Zero-energy scattering off a soft barrier

(a) In three dimensions H = −∇² + V (ħ²/2m = 1), with V = 12 + 12r³ for r < 1 and V = 0 beyond. The regular zero-energy solution with ℓ = 0 has the radial part 1 − a/r outside. Enclose a.
(b) As in (a), with V = 12 + 24r³ in place of 12 + 12r³.
(c) As in (a), with V = 12 + 36r³ in place of 12 + 12r³.

Bounds are rounded outwards (lower ones down, upper ones up). Gaps and percentages come from the rounded numbers as printed.

(a) Write that part as f. Then f + Kf = 1, where K takes each rⁿ in Vf to (n + 3 − rⁿ⁺²)/((n + 2)(n + 3)). K is positive for the product (f, g) = ∫Vfg r²dr, and a = (1, (1 + K)⁻¹1). The Born terms are mₖ = (1, Kᵏ1).

m₀ = (1, 1) = 4 + 2 = 6. As K ≥ 0, a ≤ 6.

K1 = 42/5 − 2r² − 2r⁵/5, so m₁ = (1, K1) = 168/5 − 24/5 + 84/5 − 18/5 − 24/55 = 2286/55. Schwinger's a ≥ 2(1, g) − (g, (1 + K)g) with constant g gives a ≥ m₀²/(m₀ + m₁) = 6²/(2616/55) = 165/218 > 0.756.

m₂ = (K1, K1) = 7056/25 − 2016/25 + 3528/25 + 48/7 − 1512/25 + 168/25 − 2016/275 + 528/325 + 3/25 = 7263027/25025. The same step on m₀ − a = (1, K(1 + K)⁻¹1) gives a ≤ m₀ − m₁²/(m₁ + m₂) = 6 − (2286/55)²/(8303157/25025) < 0.794.

So 0.756 ≤ a ≤ 0.794, a gap of 4.9% of a itself. Numerically (uncertified) a ≈ 0.7802. On the same scale the lower bound misses it by 3.1%, and the upper bounds 6.000 and 0.794 by 669% and 1.8%. The partial sums of the Born series Σ(−1)ᵏmₖ are 6.00, −35.6 and 255, and it diverges, since its terms have begun to grow.

(b) m₀ = (1, 1) = 4 + 4 = 8. As K ≥ 0, a ≤ 8.

K1 = 54/5 − 2r² − 4r⁵/5, so m₁ = (1, K1) = 216/5 − 24/5 + 216/5 − 36/5 − 96/55 = 3996/55. Schwinger's a ≥ 2(1, g) − (g, (1 + K)g) with constant g gives a ≥ m₀²/(m₀ + m₁) = 8²/(4436/55) = 880/1109 > 0.793.

m₂ = (K1, K1) = 11664/25 − 2592/25 + 11664/25 + 48/7 − 3888/25 + 336/25 − 10368/275 + 2112/325 + 24/25 = 16615944/25025. The same step on m₀ − a = (1, K(1 + K)⁻¹1) gives a ≤ m₀ − m₁²/(m₁ + m₂) = 8 − (3996/55)²/(18434124/25025) < 0.834.

So 0.793 ≤ a ≤ 0.834, a gap of 5.0% of a itself. Numerically (uncertified) a ≈ 0.8180. On the same scale the lower bound misses it by 3.1%, and the upper bounds 8.000 and 0.834 by 878% and 2.0%. The partial sums of the Born series Σ(−1)ᵏmₖ are 8.00, −64.7 and 599, and it diverges, since its terms have begun to grow.

(c) m₀ = (1, 1) = 4 + 6 = 10. As K ≥ 0, a ≤ 10.

K1 = 66/5 − 2r² − 6r⁵/5, so m₁ = (1, K1) = 264/5 − 24/5 + 396/5 − 54/5 − 216/55 = 6186/55. Schwinger's a ≥ 2(1, g) − (g, (1 + K)g) with constant g gives a ≥ m₀²/(m₀ + m₁) = 10²/(6736/55) = 1375/1684 > 0.816.

m₂ = (K1, K1) = 17424/25 − 3168/25 + 26136/25 + 48/7 − 7128/25 + 504/25 − 2592/25 + 4752/325 + 81/25 = 2893251/2275. The same step on m₀ − a = (1, K(1 + K)⁻¹1) gives a ≤ m₀ − m₁²/(m₁ + m₂) = 10 − (6186/55)²/(34640391/25025) < 0.862.

So 0.816 ≤ a ≤ 0.862, a gap of 5.5% of a itself. Numerically (uncertified) a ≈ 0.8422. On the same scale the lower bound misses it by 3.1%, and the upper bounds 10.000 and 0.862 by 1087% and 2.4%. The partial sums of the Born series Σ(−1)ᵏmₖ are 10.0, −102 and 1169, and it diverges, since its terms have begun to grow.